Three electrons in a double well, in one dimension

Three electrons (ħ = m = 1) move in the continuum on the whole line, in the potential v(x) = −7 exp(−(x + 1)²) − 6 exp(−(x − 1)²). They have the softened Coulomb repulsion w(r) = 2/√(r² + 0.0625). E is the lowest doublet.

Bounds, including those on v and orbital energies, are rounded outwards (lower ones down, upper ones up). Gaps come from the printed numbers.

Cutting the line at ±6 with Neumann conditions can only lower E, and v ≥ −0.001 outside. With one, two or three electrons out there, their repulsion dropped and the rest bounded as below, the energy is at least −9.313 − 0.001 = −9.314, −5.705 − 2 × 0.001 = −5.707 or −3 × 0.001 = −0.003. So a lower bound for |x| < 6 holds on the whole line, up to −9.314.

Inside the cuts, orbitals 1 to 5 have energies of at least −5.705, −4.786, −3.107, −1.685, −0.406. Dropping w gives E ≥ −2 × 5.705 − 4.786 = −16.196.

A preliminary trial state gives E ≤ −9.96. Bazley's inequality w ≥ P[P(w + c)⁻¹P]⁻¹P − c holds for any projection P and shift c > 0. If P keeps the orbital products with energy under the cutoff −9.96 + 3c, all others stay at or above −9.96, and a finite matrix gives the bound. Projected singly, the pairs in the orbitals (1,1,2), even or odd under exchange, would trade means for harmonic means:
pair | number | ⟨w⟩ | 1/⟨1/(w + 0.5)⟩ − 0.5
(1,1) even | 1 | 3.938 | 2.878
(1,2) odd | 1.5 | 1.972 − 0.634 ≈ 1.338 | 1.184
(1,2) even | 0.5 | 1.972 + 0.634 ≈ 2.606 | 1.700
First order is about −16.196 + 3.938 + 1.5 × 1.338 + 0.5 × 2.606 ≈ −8.948. The cutoff −8.46 keeps 50 doublets and gives −10.116. The best trial state's main configurations in the first eight orbitals have these uncertified weights.
orbitals | energy | in that matrix's lowest state | in the best trial state
(1,1,2) | −2 × 5.705 − 4.786 = −16.196 | 0.8023 | 0.7504
(1,1,3) | −2 × 5.705 − 3.107 = −14.517 | 0.0597 | 0.0589
(1,1,4) | −2 × 5.705 − 1.685 = −13.095 | 0.0363 | 0.0418
(1,2,4) | −5.705 − 4.786 − 1.685 = −12.176 | 0.0223 | 0.0287
(2,3,3) | −4.786 − 2 × 3.107 = −11.000 | 0.0181 | 0.0278
(1,2,3) | −5.705 − 4.786 − 3.107 = −13.598 | 0.0240 | 0.0234
(1,2,5) | −5.705 − 4.786 − 0.406 = −10.897 | 0.0129 | 0.0194
all others | – | 0.0244 | 0.0496

Rayleigh–Ritz with walls at ±6 gives upper bounds, and gaps are relative to w's effect, 6.21.
c | cutoff | Neumann states | lower | upper | gap | time
0.5 | −8.46 | 50 | −10.12 | −9.88 | 3.9% | 30 ms
1.5 | −5.46 | 135 | −10.049 | −9.963 | 1.4% | 50 ms
3 | −0.96 | 425 | −10.018 | −9.978 | 0.64% | 0.11 s
5 | 5.04 | 1138 | −10.003 | −9.984 | 0.31% | 0.63 s
So −10.003 ≤ E ≤ −9.984. Removing electrons in turn (the least spin is lowest, by Lieb–Mattis) leaves two electrons in [−9.31228, −9.31219], costing 0.67172 to 0.69081, then one electron in [−5.70424, −5.70423], costing 3.60795 to 3.60805.

Other repulsions give:
w | E
0.2/√(r² + 0.0625) | [−15.4833, −15.4815]
0.5/√(r² + 0.0625) | [−14.4617, −14.4544]
1/√(r² + 0.0625) | [−12.879, −12.839]
3/√(r² + 0.0625) | [−8.74, −7.55]